LiHe₃⁸⁺ as an irregular planar cluster: a lower bound from the local energy, built term by term

An electron moves around these fixed nuclei, with positions (x, y, z) in bohr:
  1: charge 3 at (−0.27, −0.01, 0)
  2: charge 2 at (0.16, −0.33, 0)
  3: charge 2 at (0.16, 0.35, 0)
  4: charge 2 at (0.59, −0.01, 0)
E is the ground-state energy. In atomic units, without the constant repulsion between the nuclei, H = −∇²/2 + V, where V is the sum over the nuclei of −(charge)/(distance from the nucleus). Write Δ for ∇².
A variational calculation with many Gaussians gives E ≈ −15.30 (computed). The task is to prove a lower bound without a basis set.

Terms that are alike share a coefficient, and are written as sums:
  Σ is over all the nuclei
  Σ_A is over nucleus 1
  Σ_B is over nucleus 2
  Σ_C is over nucleus 3
  Σ_D is over nucleus 4
  Σ_K is over the pair (1, 2), 0.54 apart
  Σ_L is over the pair (1, 3), 0.56 apart
  Σ_M is over the pair (2, 4), 0.54 apart
  Σ_N is over the pair (3, 4), 0.56 apart
  Σ_O is over the pair (2, 3), 0.68 apart
  Σ_T is over the triple (1, 2, 3)
Inside a sum, a, b and d are the electron's distances from the first, second and third nucleus. So |∇a| = 1 and Δa = 2/a, and c = ∇a·∇b is the cosine of the angle between the directions to the two nuclei. Also r² = x² + y² + z².

The local energy of φ = exp(−S) is
  W = Hφ/φ = V + ΔS/2 − |∇S|²/2.
For any state ψ, integration by parts gives ⟨ψ|H − W|ψ⟩ = ∫|∇ψ − ψ∇φ/φ|²/2 ≥ 0, so E ≥ inf W (Barta's inequality). Here S must be finite inside the region. It may have cusps, but no kink across a surface, which would add a delta function to W. W is concave in the coefficients of S, so optimizing them is a convex problem with one constraint for each configuration, and only a few constraints are active. Adding a multiple of f to S changes W at the rate Δf/2 − ∇S·∇f. It can raise the best bound by at most its coefficient times the sum of these rates, weighted by the active constraints' Lagrange multipliers. Limits are for ε → 0⁺. Where W diverges, the constraint is that its leading coefficient is not negative, and the rates are those of that coefficient. The rates use the printed coefficients. Multipliers and optimized values are only computed. The multipliers add up to 1, apart from those where W diverges, and negligible ones are left out. “Proved” means that W ≥ the bound was verified for all configurations by interval arithmetic on boxes, with 1/r as a coordinate far away, and with each pole bounded through its coefficient. Proved bounds are rounded down, and the gaps and their percentages come from the bounds and E as printed.

Start with S = α Σ_A(a) + β Σ_B(a) + γ Σ_C(a) + δ Σ_D(a), a product of orbitals on all the nuclei. W's poles at the nuclei must not be negative, so α ≥ 3, β ≥ 2, γ ≥ 2 and δ ≥ 2. But far away all the ∇a are parallel, so |∇S|² tends to at least 81, and the best bound is only −81/2. S needs each cusp only near its own nucleus.

Each new term comes from a scan of simple ones, with additive constants sized from the variational calculation. Every candidate in turn is added, with all the coefficients roughly optimized, and one is picked by how close its bound comes to the computed E, with a penalty for a long formula. The other candidates shown are sampled afterwards, favouring those that gain, but leaving out any that beat it or nearly tie. Pairs of the candidates shown are tried too, though some may be skipped. A pair is kept only if it looks clearly better than those tried that include the term picked and have no tiny coefficient. The search also tries dropping a term that it added earlier, or changing any additive constant in it. These tries are reported only when they are adopted.

Round 1. About 460 candidates are tried for a term ηf, including these:
  f = ln(Σ(exp(−3a))), for which, with m for the sum, ∇m = Σ((−3 exp(−3a))∇a), Δm = Σ((9 − 6/a) exp(−3a)) and Δf = Δm/m − |∇m|²/m².
  f = Σ_L(1/(a + b)), Δf = Σ_L(−2/(a(a + b)²) − 2/(b(a + b)²) + 4(1 + c)/(a + b)³).
  f = y²/(0.2 + r²)², Δf = 2/(0.2 + r²)² − 28y²/(0.2 + r²)³ + 24r²y²/(0.2 + r²)⁴.
  f = Σ_B(a²/(1 + a)), Δf = Σ_B(6/(1 + a) − 6a/(1 + a)² + 2a²/(1 + a)³).
With all the coefficients optimized again:
  f | best η | bound
  ln(Σ(exp(−3a))) | −1.0 | −15.9
  Σ_L(1/(a + b)) | −0.19 | −35.2
  y²/(0.2 + r²)² | no gain (meaning under about 1% of what is left to gain)
  Σ_B(a²/(1 + a)) | −1.8 | −30.7
Keep ln(Σ(exp(−3a))), so that S = α Σ_A(a) + β Σ_B(a) + γ Σ_C(a) + δ Σ_D(a) + η ln(Σ(exp(−3a))).
With η = −1, δ = 0.4, γ = 0.1, β = 0.14 and α = 1.14, E ≥ −15.93 is proved, which leaves a gap of 0.63 to the computed E.
At the optimum, the active constraints are:
  (1) (0.07, 0.01, 0.24), 0.42 from nucleus 1: multiplier 0.43
  (2) (−0.41, 0.12, 0), 0.19 from nucleus 1: multiplier 0.3
  (3) (0.33, −0.35, 0), 0.17 from nucleus 2: multiplier 0.21
  (4) (0.35, 0.35, 0), 0.19 from nucleus 3: multiplier 0.06

Round 2. About 360 candidates are tried for a term ζf, including these:
  f = Σ_O((a − b)³), Δf = Σ_O(−6a²/b + 30a + 6b²/a − 30b − 12ac + 12bc).
  f = ln(0.2 Σ_A(exp(−4a)) + Σ_B(exp(−4a)) + Σ_C(exp(−4a)) + Σ_D(exp(−4a))).
  f = Σ_M((a − b)³), Δf = Σ_M(−6a²/b + 30a + 6b²/a − 30b − 12ac + 12bc).
  f = x/(0.5 + r²), Δf = 8r²x/(0.5 + r²)³ − 10x/(0.5 + r²)².
  f = ln(5 Σ_A(exp(−4a)) + Σ_B(exp(−4a)) + Σ_C(exp(−4a)) + Σ_D(exp(−4a))).
With all the coefficients optimized again:
  f | rates at (1), (2), (3), (4) | weighted sum | best ζ | bound
  Σ_O((a − b)³) | 0, 0.27, 2.0, −1.1 | 0.44 | no gain
  ln(0.2 Σ_A(exp(−4a)) + Σ_B(exp(−4a)) + Σ_C(exp(−4a)) + Σ_D(exp(−4a))) | 1.3, 5.5, −5.3, −3.8 | 0.87 | 0.23 | −15.74
  Σ_M((a − b)³) | −0.49, −0.22, −2.1, −0.14 | −0.73 | −0.064 | −15.87
  x/(0.5 + r²) | −1.4, 5.8, −3.7, −3.6 | 0.15 | no gain
  ln(5 Σ_A(exp(−4a)) + Σ_B(exp(−4a)) + Σ_C(exp(−4a)) + Σ_D(exp(−4a))) | 1.1, −2.7, −1.6, −0.58 | −0.71 | −0.095 | −15.89
Keep ln(0.2 Σ_A(exp(−4a)) + Σ_B(exp(−4a)) + Σ_C(exp(−4a)) + Σ_D(exp(−4a))), so that S = α Σ_A(a) + β Σ_B(a) + γ Σ_C(a) + δ Σ_D(a) + η ln(Σ(exp(−3a))) + ζ ln(0.2 Σ_A(exp(−4a)) + Σ_B(exp(−4a)) + Σ_C(exp(−4a)) + Σ_D(exp(−4a))).
With ζ = 0.23, η = −1.3, δ = 0.13, γ = 0.36, β = 0.41 and α = 0.8, E ≥ −15.77 is proved, which leaves a gap of 0.47.
At the optimum, the active constraints are:
  (1) (−0.21, 0.27, 0), 0.29 from nucleus 1: multiplier 0.361
  (2) (0.356, −0.388, 0), 0.20 from nucleus 2: multiplier 0.31
  (3) (−0.03, −0.08, 0.26), 0.36 from nucleus 1: multiplier 0.27
  (4) (−0.38, −0.01, 0), 0.11 from nucleus 1: multiplier 0.05
  (5) (0.69, −0.01, 0), 0.10 from nucleus 4: multiplier 0.009

Round 3. About 340 candidates are tried for a term κf, including these:
  f = Σ_M(ln(a + b)), Δf = Σ_M(2/(a(a + b)) + 2/(b(a + b)) − 2(1 + c)/(a + b)²).
  f = ln(Σ(1/(1 + a²))), for which, with m for the sum, ∇m = Σ((−2a/(1 + a²)²)∇a), Δm = Σ(8a²/(1 + a²)³ − 6/(1 + a²)²) and Δf = Δm/m − |∇m|²/m².
  f = Σ_M((a − b)³).
  f = ln(Σ(a)), for which, with m for the sum, ∇m = Σ((1)∇a), Δm = Σ(2/a) and Δf = Δm/m − |∇m|²/m².
With all the coefficients optimized again:
  f | rates at (1), (2), (3), (4), (5) | weighted sum | best κ | bound
  Σ_M(ln(a + b)) | −2.5, 3.0, −0.21, −4.3, 1.2 | −0.23 | no gain
  ln(Σ(1/(1 + a²))) | −0.31, −0.058, −0.69, 0.87, 0.78 | −0.27 | −0.92 | −15.57
  Σ_M((a − b)³) | −0.23, −1.8, −0.51, 0.13, −5.8 | −0.82 | −0.020 | −15.73
  ln(Σ(a)) | −0.86, −1.4, 0.17, −2.6, −2.1 | −0.85 | −0.19 | −15.63
Keep ln(Σ(1/(1 + a²))), so that S = α Σ_A(a) + β Σ_B(a) + γ Σ_C(a) + δ Σ_D(a) + η ln(Σ(exp(−3a))) + ζ ln(0.2 Σ_A(exp(−4a)) + Σ_B(exp(−4a)) + Σ_C(exp(−4a)) + Σ_D(exp(−4a))) + κ ln(Σ(1/(1 + a²))).
With κ = −0.9, ζ = 0.24, η = −1.36, δ = −0.009, γ = 0.13, β = 0.18 and α = 0.64, E ≥ −15.59 is proved, which leaves a gap of 0.29.
At the optimum, the active constraints are:
  (1) (0, 0.01, 0.4), 0.48 from nucleus 1: multiplier 0.612
  (2) (−0.14, 0.24, 0), 0.28 from nucleus 1: multiplier 0.2
  (3) (0.28, −0.35, 0), 0.12 from nucleus 2: multiplier 0.16
  (4) (−0.3, −0.01, 0), 0.030 from nucleus 1: multiplier 0.02
  (5) (0.28, 0.37, 0), 0.12 from nucleus 3: multiplier 0.006
  (6) (0.602, −0.009, 0), 0.012 from nucleus 4: multiplier 0.002

Round 4. About 340 candidates are tried for a term νf, including these:
  f = ln(Σ_A(exp(−6a)) + Σ_B(exp(−6a)) + Σ_C(exp(−6a)) + 2 Σ_D(exp(−6a))).
  f = Σ_L(ab/(a + b)), Δf = Σ_L(2a/(b(a + b)) + 2b/(a(a + b)) + 2c/(a + b) − 2a(2 + c)/(a + b)² − 2b(2 + c)/(a + b)² + 4ab(1 + c)/(a + b)³).
  f = x/(0.5 + r²)², Δf = 24r²x/(0.5 + r²)⁴ − 20x/(0.5 + r²)³.
  f = ln(Σ(a)).
  f = Σ_K(a/(a + b)), Δf = Σ_K(2/(a(a + b)) − 2(2 + c)/(a + b)² − 2a/(b(a + b)²) + 4a(1 + c)/(a + b)³).
With all the coefficients optimized again:
  f | rates at (1), (2), (3), (4), (5), (6) | weighted sum | best ν | bound
  ln(Σ_A(exp(−6a)) + Σ_B(exp(−6a)) + Σ_C(exp(−6a)) + 2 Σ_D(exp(−6a))) | 13, 2.3, −17, −160, −18, −450 | 1.5 | 0.057 | −15.492
  Σ_L(ab/(a + b)) | −0.71, −0.25, −0.89, 25, 3.1, −1.1 | −0.11 | no gain
  x/(0.5 + r²)² | 0.050, 6.6, −5.6, 17, −5.0, −0.75 | 0.76 | 0.012 | −15.565
  ln(Σ(a)) | −2.2, 0.99, 1.4, 9.2, 0.95, 35 | −0.66 | −0.11 | −15.513
  Σ_K(a/(a + b)) | −0.15, 0.93, −4.0, 42, −0.27, 0.11 | 0.29 | no gain
Keep ln(Σ_A(exp(−6a)) + Σ_B(exp(−6a)) + Σ_C(exp(−6a)) + 2 Σ_D(exp(−6a))), so that S = α Σ_A(a) + β Σ_B(a) + γ Σ_C(a) + δ Σ_D(a) + η ln(Σ(exp(−3a))) + ζ ln(0.2 Σ_A(exp(−4a)) + Σ_B(exp(−4a)) + Σ_C(exp(−4a)) + Σ_D(exp(−4a))) + κ ln(Σ(1/(1 + a²))) + ν ln(Σ_A(exp(−6a)) + Σ_B(exp(−6a)) + Σ_C(exp(−6a)) + 2 Σ_D(exp(−6a))).
With ν = 0.06, κ = −0.9, ζ = 0.24, η = −1.56, δ = −0.02, γ = 0.044, β = 0.095 and α = 0.567, E ≥ −15.498 is proved, which leaves a gap of 0.20.
At the optimum, the active constraints are:
  (1) (−0.1, 0.01, 0.42), 0.45 from nucleus 1: multiplier 0.42
  (2) (0.064, −0.222, 0.243), 0.28 from nucleus 2: multiplier 0.38
  (3) (0.38, 0.01, 0), 0.21 from nucleus 4: multiplier 0.08
  (4) (0.24, 0.38, 0), 0.085 from nucleus 3: multiplier 0.08
  (5) (−0.32, 0, 0), 0.051 from nucleus 1: multiplier 0.04

Round 5. About 330 candidates are tried for a term τf, including these:
  f = Σ_K(ln(a² + b²)), Δf = Σ_K(12/(a² + b²) − 4a²/(a² + b²)² − 4b²/(a² + b²)² − 8abc/(a² + b²)²).
  f = Σ_N(ln(a² + b²)), Δf = Σ_N(12/(a² + b²) − 4a²/(a² + b²)² − 4b²/(a² + b²)² − 8abc/(a² + b²)²).
  f = z²/√(0.5 + r²), Δf = −7z²/((0.5 + r²)√(0.5 + r²)) + 3r²z²/((0.5 + r²)²√(0.5 + r²)) + 2/√(0.5 + r²).
  f = Σ_C(a²/(0.3 + a)), Δf = Σ_C(6/(0.3 + a) − 6a/(0.3 + a)² + 2a²/(0.3 + a)³).
  f = Σ_T(1/(a + b + d)).
  f = 1/Σ(1/(0.2 + a)), for which, with m for the sum, ∇m = Σ((−1/(0.2 + a)²)∇a), Δm = Σ(2/(0.2 + a)³ − 2/(a(0.2 + a)²)) and Δf = 2|∇m|²/m³ − Δm/m².
With all the coefficients optimized again:
  f | rates at (1), (2), (3), (4), (5) | weighted sum | best τ | bound
  Σ_K(ln(a² + b²)) | −6.2, 3.3, 1.6, −6.6, −3.9 | −1.9 | −0.0094 | −15.478
  Σ_N(ln(a² + b²)) | −4.58, −2.14, 24.6, 11.6, −7.69 | −0.15 | no gain
  z²/√(0.5 + r²) | −3.1, −0.72, 1.2, 1.2, 1.3 | −1.3 | −0.053 | −15.437
  Σ_C(a²/(0.3 + a)) | −0.878, −0.390, 1.93, 4.93, −1.16 | −0.015 | no gain
  Σ_T(1/(a + b + d)) | 2.5, 0.97, −0.56, −0.014, −4.0 | 1.2 | 0.055 | −15.439
  1/Σ(1/(0.2 + a)) | −0.43, −0.071, 0.43, 1.6, 3.9 | 0.11 | 0.78 | −15.463
Keep z²/√(0.5 + r²), so that S = α Σ_A(a) + β Σ_B(a) + γ Σ_C(a) + δ Σ_D(a) + η ln(Σ(exp(−3a))) + ζ ln(0.2 Σ_A(exp(−4a)) + Σ_B(exp(−4a)) + Σ_C(exp(−4a)) + Σ_D(exp(−4a))) + κ ln(Σ(1/(1 + a²))) + ν ln(Σ_A(exp(−6a)) + Σ_B(exp(−6a)) + Σ_C(exp(−6a)) + 2 Σ_D(exp(−6a))) + τz²/√(0.5 + r²).
With τ = −0.05, ν = 0.053, κ = −1.07, ζ = 0.24, η = −1.56, δ = −0.056, γ = 0.022, β = 0.066 and α = 0.53, E ≥ −15.442 is proved, which leaves a gap of 0.14.

In all, S = 0.53 Σ_A(a) + 0.066 Σ_B(a) + 0.022 Σ_C(a) − 0.056 Σ_D(a) − 1.56 ln(Σ(exp(−3a))) + 0.24 ln(0.2 Σ_A(exp(−4a)) + Σ_B(exp(−4a)) + Σ_C(exp(−4a)) + Σ_D(exp(−4a))) − 1.07 ln(Σ(1/(1 + a²))) + 0.053 ln(Σ_A(exp(−6a)) + Σ_B(exp(−6a)) + Σ_C(exp(−6a)) + 2 Σ_D(exp(−6a))) − 0.05z²/√(0.5 + r²)
gives E ≥ −15.442. The gap is 0.93% of the binding energy, −E.